Ground-state energy in 24 dimensions of matter with the Yukawa repulsion exp(−15r)/r

Identical classical particles lie in 24 dimensions at mean density 1, with the pair energy v(r) = exp(−15r)/r. Bound e₀, the infimum of the energy per particle e over all periodic configurations, with any cell and any number of particles in it.

Bounds are rounded outwards (lower ones down, upper ones up). Gaps come from the printed bounds.

The potential is a mixture of Gaussians, v = ∫ exp(−τr²) dμ with dμ = exp(−56.25/τ) dτ/√(πτ). Each is positive and has a positive transform, so it contributes at least the larger of 0 and [(π/τ)¹² − 1]/2. So split v at τ = π into the narrow part s and the wide part w, with ŵ(k) = ∫₀^π (π/τ)¹² exp(−π²k²/τ) dμ. Poisson summation gives
e = b + ½ Σ n s(r) + ½ Σ m ŵ(k),
where n is the mean number of partners at distance r, m ≥ 0 is the Bragg intensity at |k| > 0 (1 for each reciprocal vector of a lattice), and transforms use exp(−2πik·x). Both sums are nonnegative, as in Onsager's argument, so e₀ ≥ b = [ŵ(0) − w(0)]/2 ≈ (0.00000000200057 − 0.00000000086629)/2, which rounds down to 0.00000000056714.

Crystals, with both sums taken over all shells and their tails bounded:
crystal | first two r (n) | ½ Σ n s | first two k (m) | ½ Σ m ŵ | e, at most
Leech | 2 (196560), 2.449 (1.68×10⁷) | 0.0000000041210 | 2 (196560), 2.449 (1.68×10⁷) | 0.0000000003166 | 0.0000000050048
D₂₄⁺ | 1.414 (1104), 2 (170064) | 0.0000002414758 | 1.414 (1104), 2 (170064) | 0.0000000014852 | 0.0000002435282
D₂₄ | 1.374 (1104), 1.943 (170064) | 0.0000004573601 | 1.029 (48), 1.456 (1104) | 0.0000000025693 | 0.0000004604966
D₂₄* | 1.029 (48), 1.456 (1104) | 0.0000047308924 | 1.374 (1104), 1.943 (170064) | 0.0000000023227 | 0.0000047337823
ℤ²⁴ | 1 (48), 1.414 (1104) | 0.0000076059274 | 1 (48), 1.414 (1104) | 0.0000000037101 | 0.0000076102047

The sums can't both be small. For any radial Schwartz function g, Σ n g(r) − Σ m ĝ(k) = ĝ(0) − g(0), so g ≤ s and ĝ ≥ −ŵ give Cohn and Kumar's bound e₀ ≥ b + [ĝ(0) − g(0)]/2. One shell, the same in r and k, satisfies this identity for every cubic in x = πr² times e⁻ˣ if x² − 21x + 91 = 0 and n = m = eˣ/((1/6)x − 1). The larger root is x = 14.89, so r = 2.1769 and n = 1972000. A cubic can thus gain at most (1972000/2)(2.213×10⁻¹⁵ + 2.524×10⁻¹⁶), which rounds up to 2.44×10⁻⁹. With x = πr² and y = πk², the transform takes x, x², x³ times e⁻ˣ to 12 − y, 156 − 26y + y², 2184 − 546y + 42y² − y³ times e⁻ʸ. So
g = (1.68×10⁻⁹ + (1.03×10⁻¹⁰)x + (1.5×10⁻¹⁰)x² − (9.1×10⁻¹²)x³) e⁻ˣ has
ĝ = (6.4416×10⁻⁹ + (9.656×10⁻¹⁰)y − (2.322×10⁻¹⁰)y² + (9.1×10⁻¹²)y³) e⁻ʸ.
Interval arithmetic proves both inequalities for this pair, which gains 2.3808×10⁻⁹: e₀ ≥ 0.0000000029.

Optimized polynomials, verified in the same way. Gaps are relative to the upper bound. The shells (uncertified) are the first with a weight over 0.001 in the relaxed optimum, the cheapest n, m ≥ 0 that obey Poisson's formula to that degree. No configuration need have them.
degree | r (n) | k (m) | lower bound | gap | seconds
3 | 2.177 (1.97×10⁶) | 2.177 (1.97×10⁶) | 0.00000000299 | 40% | 0.07
7 | 2.073 (5.25×10⁵), 2.66 (1.70×10⁸) | 2.073 (5.25×10⁵), 2.66 (1.70×10⁸) | 0.000000004104 | 18% | 0.1
11 | 2.032 (3.07×10⁵), 2.543 (4.85×10⁷) | 2.033 (3.07×10⁵), 2.543 (4.85×10⁷) | 0.000000004595 | 8.2% | 0.1
19 | 2.007 (216714), 2.471 (2.15×10⁷) | 2.007 (216714), 2.471 (2.15×10⁷) | 0.0000000049106 | 1.9% | 0.2
Degree 31 gave no better verified bound. So 0.0000000049106 ≤ e₀ ≤ 0.0000000050048. Cohn, Kumar, Miller, Radchenko and Viazovska proved the Leech lattice optimal for every Gaussian, so it is the true ground state here.

On the Leech crystal, the slack n (s − g)/2 or m (ŵ + ĝ)/2 of the last g is shared as 2.6% at r = 2, 5.1% at r = 2.449, 10.3% at r = 2.828, 1.2% at k = 2, 3.8% at k = 2.449, 8.8% at k = 2.828 and 68.2% farther out.

With the g of degree 19, Σ n (s − g) is at most twice the gap of 9.42×10⁻¹¹ in any configuration at least as good as the best crystal here. For r ≤ 1.6, s − g ≥ 1.7×10⁻¹¹, so a particle averages at most 12 partners there, where an ideal gas has 153. For r ≤ 1.8, s − g ≥ 3.4×10⁻¹³, so a particle averages at most 555 partners there, where an ideal gas has 2600.